One hole at infinite repulsion on a graph of eight sites and eight bonds

Seven electrons, at most one to a site, move with the hopping T for each spin, whose one-particle matrix is also called T. For this Hamiltonian H, enclose the lowest eigenvalue E₀, and compare it with the fully polarized states, for
  (a) T = (c₁†c₂ + c₁†c₃ + 2c₂†c₄ + 2c₃†c₅ + 2c₄†c₆ + 2c₅†c₆ + c₆†c₇ + c₇†c₈ + h.c.)
  (b) T = (2c₁†c₂ + 2c₁†c₃ + c₂†c₄ + c₃†c₅ + c₄†c₆ + c₅†c₆ + c₆†c₇ + 2c₇†c₈ + h.c.)
  (c) T = (2c₁†c₂ + 2c₁†c₃ + 2c₂†c₄ + 2c₃†c₅ + c₄†c₆ + c₅†c₆ + c₆†c₇ + c₇†c₈ + h.c.)
  (d) T = (c₁†c₂ + c₁†c₃ + c₂†c₄ + c₃†c₅ + 3c₄†c₆ + c₅†c₆ + c₆†c₇ + 3c₇†c₈ + h.c.)

Bounds are rounded outwards (lower ones down, upper ones up). Percentages come from the rounded numbers as printed.

(a) Split a state by the hole's site. Each hop maps one part unitarily onto another, so by Cauchy–Schwarz the energy is at least that of one particle whose amplitudes are the parts' norms, with every hopping negative (Nagaoka). For a positive vector, the least ratio of image to vector bounds that matrix from below. The negative hoppings map (6, 11, 11, 17, 17, 20, 6, 2) to (−22, −40, −40, −62, −62, −74, −22, −6), so E₀ ≥ −37/10 = −3.7.

Among polarized electrons the hole moves with −T. Here −T already has only negative hoppings, so a polarized state is a ground state. The amplitudes (2, 4, 4, 6, 6, 7, 2, 1) go to (−8, −14, −14, −22, −22, −26, −8, −2), and ⟨H⟩ = −592/162 = −296/81 ≤ −3.6543.

Hence −3.7 ≤ E₀ ≤ −3.6543, a gap of 1.3% of the trial energy's depth below the spectrum's mean (at 0). Numerically (uncertified) E₀ ≈ −3.6610, so the lower bound has 85% of the slack.

(b) The negative hoppings map (17, 13, 13, 6, 6, 5, 3, 2) to (−52, −40, −40, −18, −18, −15, −9, −6), so E₀ ≥ −40/13 ≥ −3.0770.

Here −T already has only negative hoppings, so a polarized state is a ground state. The amplitudes (9, 7, 7, 3, 3, 2, 1, 1) go to (−28, −21, −21, −9, −9, −7, −4, −2), and ⟨H⟩ = −620/203 ≤ −3.0541.

Hence −3.0770 ≤ E₀ ≤ −3.0541, a gap of 0.75% of the trial energy's depth below the spectrum's mean (at 0). Numerically E₀ ≈ −3.0588, so the lower bound has 79% of the slack.

(c) The negative hoppings map (21, 19, 19, 13, 13, 9, 3, 1) to (−76, −68, −68, −47, −47, −29, −10, −3), so E₀ ≥ −76/21 ≥ −3.6191.

Here −T already has only negative hoppings, so a polarized state is a ground state. The amplitudes (8, 7, 7, 5, 5, 3, 1, 0) go to (−28, −26, −26, −17, −17, −11, −3, −1), and ⟨H⟩ = −794/222 = −397/111 ≤ −3.5765.

Hence −3.6191 ≤ E₀ ≤ −3.5765, a gap of 1.2% of the trial energy's depth below the spectrum's mean (at 0). Numerically E₀ ≈ −3.5807, so the lower bound has 90% of the slack.

(d) The negative hoppings map (3, 7, 3, 22, 8, 25, 20, 16) to (−10, −25, −11, −82, −28, −94, −73, −60), so E₀ ≥ −3.76.

Here −T already has only negative hoppings, so a polarized state is a ground state. The amplitudes (1, 2, 1, 6, 2, 7, 5, 4) go to (−3, −7, −3, −23, −8, −25, −19, −15), and ⟨H⟩ = −504/136 = −63/17 ≤ −3.7058.

Hence −3.76 ≤ E₀ ≤ −3.7058, a gap of 1.5% of the trial energy's depth below the spectrum's mean (at 0). Numerically E₀ ≈ −3.7123, so the lower bound has 88% of the slack.